Two-mode Dicke model of 5 + 20 qubits with a direct dipole coupling

Qubits with Pauli matrices X, Y, Z form groups of N = 5 and 20, and Σₛ sums over group s. They couple to two untruncated modes through q = a + a†, q′ = b + b† and yₛ = ΣₛXᵢ/√Nₛ. In units of a's quantum,
H = a†a + b†b + 0.75Σ₁Zᵢ + Σ₂Zᵢ + 0.5qy₁ + 0.6qy₂ − 0.2q′y₁ + 0.2q′y₂ − 0.1y₁y₂.
Enclose the ground energy E over all spin sectors, and ⟨q²⟩.

Bounds are rounded outwards (lower ones down, upper ones up), and product states' energies are rounded up. Gaps come from the printed numbers.

With |A|² = A†A, a†a = |a − a†|²/4 + q²/4 − 1/2, so the commuting coordinates x = (q, q′, y₁, y₂) have the potential xᵀKx/4, with K = [1, 0, 1, 1.2; 0, 1, −0.4, 0.4; 1, −0.4, 0, −0.2; 1.2, 0.4, −0.2, 0]. The qubits' splittings are Δ = 1.5, 2. If each group were an oscillator (Holstein–Primakoff), the squared frequencies would be the eigenvalues of diag(1, 1, 1.5, 2)(K + diag(0, 0, 1.5, 2)), so z⁴ − 8.25z³ + 17.44z² − 3.662z − 4.2048 = 0 and z ≈ −0.371, 0.780, 3.00, 4.84. A negative root means that ⟨X⟩ = 0 is unstable at large N, so there is no estimate. A product state with ⟨X⟩ = 0.855, 0.596, and each mode in its best Gaussian state, gives E ≤ −25.065. Ritz's method on 18240 permutation-symmetric states about it gives E ≤ −25.185, a gain of C ≈ 0.120.

From below, subtract |A|²/4 for one operator A on each mode and each qubit, as if the ground state were a Gaussian in x.
For a: A = (a − a†) + 0.657q − 0.039q′ + 0.865y₁ + 0.595y₂. Its commutator leaves (0.657 − 1)/2 = −0.1715.
For b: A = (b − b†) − 0.039q + 0.98q′ − 0.184y₁ + 0.166y₂. Its commutator leaves (0.98 − 1)/2 = −0.01.
For a qubit of group 1: A = −icY + 1.702(X − y₁/√5) + (0.437q − 0.093q′ + 1.418y₁ − 0.157y₂)/√5. Its own X has the weight 1.702 + (1.418 − 1.702)/5 = 1.6452, so c = 1.5/1.6452 ≈ 0.91174 makes the commutator supply 0.75Z. In the sum over the group, Σ(X − y/√N)² = N − y² and its cross terms cancel, so the group costs 5(c² + 1.702²)/4 ≤ 4.661.
For a qubit of group 2: A = −icY + 1.58(X − y₂/√20) + (0.612q + 0.17q′ − 0.319y₁ + 1.445y₂)/√20. Its own X has the weight 1.58 + (1.445 − 1.58)/20 = 1.57325, so c = 2/1.57325 ≈ 1.27125, and the cost is 20(c² + 1.58²)/4 ≤ 20.563.
Let W's rows be the linear forms in x that end each A. What is left of K is
K + diag(0, 0, 1.702², 1.58²) − WᵀW = [0.001317, 0.000444, 0.000081, −0.000172; 0.000444, 0.00053, 0.000159, 0.000274; 0.000081, 0.000159, 0.002238, −0.00055; −0.000172, 0.000274, −0.00055, 0.002145].
That is positive semidefinite, with the nonzero pivots 0.0013, 3.8e-4, 0.0022, 0.0016, so E ≥ −0.1715 − 0.01 − 4.661 − 20.563 = −25.4055.

With more digits, and with parts of W left out:
restriction | lower bound | gap/C | time
no x in the modes' A (adiabatic) | −26.067 | 7.4 | 10 ms
W diagonal | −26.998 | 15 | 10 ms
no q or q′ in the qubits' A | −25.731 | 4.6 | 10 ms
no y in the modes' A | −25.585 | 3.3 | 10 ms
no restriction | −25.390 | 1.7 | 10 ms

Re-optimized squares give H + 0.05q² ≥ −24.485 and H − 0.05q² ≥ −27.357. Subtracting E ≤ −25.185 and dividing shows 14 ≤ ⟨q²⟩ ≤ 43.44 in the ground state, where a's vacuum has 1.

With one thing changed, and C taken afresh in each row:
change | product state's ⟨X⟩ | its energy | oscillator estimate | E | gap/C
mode–qubit couplings × 0.25 | 0, 0 | −23.750000 | −23.770216 | [−23.770182, −23.770164] | 8.9e-4
× 0.5 | 0, 0 | −23.75000 | −23.82975 | [−23.82920, −23.82887] | 0.0042
× 0.75 | 0, 0 | −23.7500 | −23.9903 | [−23.9786, −23.9717] | 0.031
× 1.5 | 0.979, 0.915 | −38.406 | unstable | [−38.630, −38.436] | 6.5
× 2 | 0.994, 0.973 | −62.136 | unstable | [−62.289, −62.146] | 14
each N × 4 | 0.855, 0.596 | −100.262 | unstable | [−100.588, −100.378] | 1.8
each N × 20 | 0.855, 0.596 | −501.313 | unstable | [−501.638, −501.427] | 1.9